An off-centre donor in a parabolic well and a parallel magnetic field

The confinement has ω_x = 1, and B = 1 lies along z. In effective atomic units and without spin, H = ½(p + A)² + ½(x − 0.5)² − 1/r, with A = (0, x, 0). Enclose E, the lowest level with even parity under z → −z, in the 3D continuum.

Bounds, including intermediate ones, are rounded outwards (lower ones down, upper ones up), and each ε up to which W ≥ 0 is proved is rounded down. Gaps and percentages come from the printed numbers.

Expanded, H = H₀ − 1/r with H₀ = ½p² + x² − ½x + x p_y + 0.125. Its normal modes have Ω⁴ − 2Ω² = 0, or Ω = 0 and 1.4142, and motion along z is free. So its spectrum in the sector starts at E₀ ≈ 0.7071.

By the diamagnetic inequality, 0.41(p + A)² − 1/r ≥ −0.5/0.82. The rest of H is at least 0.2304, so E ≥ −0.3794. Giving 0.195p² to the attraction puts its level n = 1 at −0.5/0.39. Then H₀ − 0.195p² has Ω⁴ − 1.22Ω² = 0, or Ω = 0 and 1.1045; and a classical minimum of −39/176, so it's at least 0.3306. Together, E ≥ −0.9515. From above, the trial function e^(−λr) with nℓ, m = 1s, 0 has ⟨H⟩ = 0.5λ² − λ + 0.125 + 1/λ², and λ = 1.5 gives E ≤ 0.1945.

To prove E ≥ ε, show that H − ε has no negative eigenvalue. For a share t of the kinetic energy, write H − ε = [t(p² + λ²)/2 − 1/r] + W. The bracket is diagonal in the Sturmians, which are Coulomb functions with the common exponent λ and ⟨1/r⟩ = 1. Its entries are tλn − 1, with n = radial nodes + ℓ + 1, so only the first few are negative. If W ≥ 0, then W ≥ WP(PWP)⁻¹PW for any projector P (Aronszajn), and with P on a few Sturmians that leaves a finite matrix. For one function φ, with w = ⟨s, Wφ⟩ on each Sturmian s, the determinant changes sign, so that one negative eigenvalue is lifted, if ⟨φ, Wφ⟩ + Σw²/(tλn − 1) < 0. Sturmians left out of a table have w = 0.

Take t = 0.34, λ = 2 and ε = −0.26. Then H₀ − 0.17p² has Ω⁴ − 1.32Ω² = 0, or Ω = 0 and 1.14891; and a classical minimum of −17/128, so it's at least 0.44164. That is at least ε + tλ²/2 = 0.42, so W ≥ 0. For the single Sturmian φ with nℓ, m = 1s, 0,
  Wφ = [1.32/r − 1.615 + x² − ½x + x p_y]φ.
The table has each operator's element between s and φ at λ = 1. By scaling, w is their sum with the weights −1.615/2 = −0.8075, 1/2³ = 0.125, −0.5/2² = −0.125 and 1/2 = 0.5, plus 1.32 for s = φ.
s (nℓ, m) | overlap | x² | x | x p_y | w | tλn − 1 | w²/(tλn − 1)
1s, 0 | 1 | 1 | 0 | 0 | 0.6375 | −0.32 | −1.270
2s, 0 | −√2/2 | −3√2/2 | 0 | 0 | 0.3058 | 0.36 | 0.2598
2p, 1 | 0 | 0 | −1 | 0 | 0.1250 | 0.36 | 0.04340
2p, −1 | 0 | 0 | 1 | 0 | −0.1250 | 0.36 | 0.04340
3s, 0 | 0 | √3 | 0 | 0 | 0.2165 | 1.04 | 0.04507
3p, 1 | 0 | 0 | 1/2 | 0 | −0.06250 | 1.04 | 0.0038
3p, −1 | 0 | 0 | −1/2 | 0 | 0.06250 | 1.04 | 0.0038
3d, 2 | 0 | 3/2 | 0 | 1/2 | 0.4375 | 1.04 | 0.1840
3d, 0 | 0 | −√6/2 | 0 | 0 | −0.1531 | 1.04 | 0.02254
3d, −2 | 0 | 3/2 | 0 | −1/2 | −0.06250 | 1.04 | 0.0038
4s, 0 | 0 | −1/2 | 0 | 0 | −0.06250 | 1.72 | 0.0023
4d, 2 | 0 | −√6/4 | 0 | 0 | −0.07655 | 1.72 | 0.0034
4d, 0 | 0 | 1/2 | 0 | 0 | 0.06250 | 1.72 | 0.0023
4d, −2 | 0 | −√6/4 | 0 | 0 | −0.07655 | 1.72 | 0.0034
The last column and ⟨φ, Wφ⟩ = 0.6375 add up to −0.011 < 0. That lifts the bracket's only negative entry, so E ≥ −0.26.

Now P takes all Sturmians with n ≤ N. The upper bound is Rayleigh–Ritz's in the same shells, with its own λ, and both are checked in interval arithmetic.
N | functions | λ | t | lower | upper | gap/binding | seconds, given λ
1 | 1 | 2 | 0.34 | −0.26 | 0.20 | 0.59 | 0.01
2 | 4 | 2.5 | 0.24 | −0.22 | 0.11 | 0.42 | 0.01
3 | 10 | 2 | 0.31 | −0.135 | −0.025 | 0.14 | 0.02
5 | 35 | 2.5 | 0.21 | −0.092 | −0.0646 | 0.035 | 0.02
7 | 84 | 2.5 | 0.21 | −0.0792 | −0.0726 | 0.0084 | 0.04
10 | 220 | 2.5 | 0.21 | −0.07521 | −0.07414 | 0.0014 | 0.2
14 | 560 | 3 | 0.15 | −0.074450 | −0.074371 | 1.0e-4 | 1
With E₀ ≈ 0.7071068, the binding energy obeys 0.781477 ≤ E₀ − E ≤ 0.781557, and relative gaps use its lower end. The earlier lower bounds fall short of the best upper one by 39% (diamagnetic inequality), 112% (shared kinetic energy) and 24% (one-function projection). For a host like GaAs (mass 0.067, permittivity 12.5) the energy unit is 11.7 meV, so this level lies about 9.14 meV below E₀ at 6.75 T.

Perturbation theory from −1/2 adds 1.125 at first order, and −43/12 (ℓ = 0), −0.5625 (ℓ = 1) and −43/12 (ℓ = 2) at second order. Its total, −7.10, is below the best lower bound by 899% of the binding energy.

Keeping only the lowest angular momenta, at N = 10 and the same λ, with t searched afresh:
max ℓ | its weight in ψ at N = 14 (uncertified) | lower | upper
0 | 0.8754 | −0.22 | 0.14
1 | 0.0603 | −0.20 | 0.08
2 | 0.0546 | −0.113 | −0.045
3 | 0.0036 | −0.103 | −0.052
4 | 0.0049 | −0.0838 | −0.0691

At N = 10 and λ = 2.5, a small t leaves more Sturmians with tλn < 1, and a large t makes W ≥ 0 fail sooner:
t | 1/(tλ) | W ≥ 0 is proved up to ε = | lower
0.02 | 20.0 | 0.6348 | none found
0.05 | 8.00 | 0.5260 | −0.099
0.1 | 4.00 | 0.3426 | −0.0781
0.21 | 1.90 | −0.0731 | −0.07521
0.35 | 1.14 | −0.6695 | −0.670

The best Ritz function's moments (uncertified), with the first trial's in brackets, are ⟨1/r⟩ ≈ 1.24 (1.50), ⟨x²⟩ ≈ 0.402 (0.444), ⟨y²⟩ ≈ 0.595 (0.444), ⟨z²⟩ ≈ 0.718 (0.444), ⟨x⟩ ≈ 0.259 (0) and ⟨L_z⟩ ≈ 0.0216 (0).

The sector's lowest level of H + gx is concave in g, and its slope is the mean ⟨x⟩. So the chords between lower bounds at ±g and E ≤ −0.074371 enclose that mean.
g | lower at g | lower at −g | mean ≥ | ≤
0.1 | −0.051389 | −0.103272 | 0.229 | 0.290
0.01 | −0.071892 | −0.077065 | 0.247 | 0.270
0.002 | −0.073934 | −0.074968 | 0.218 | 0.299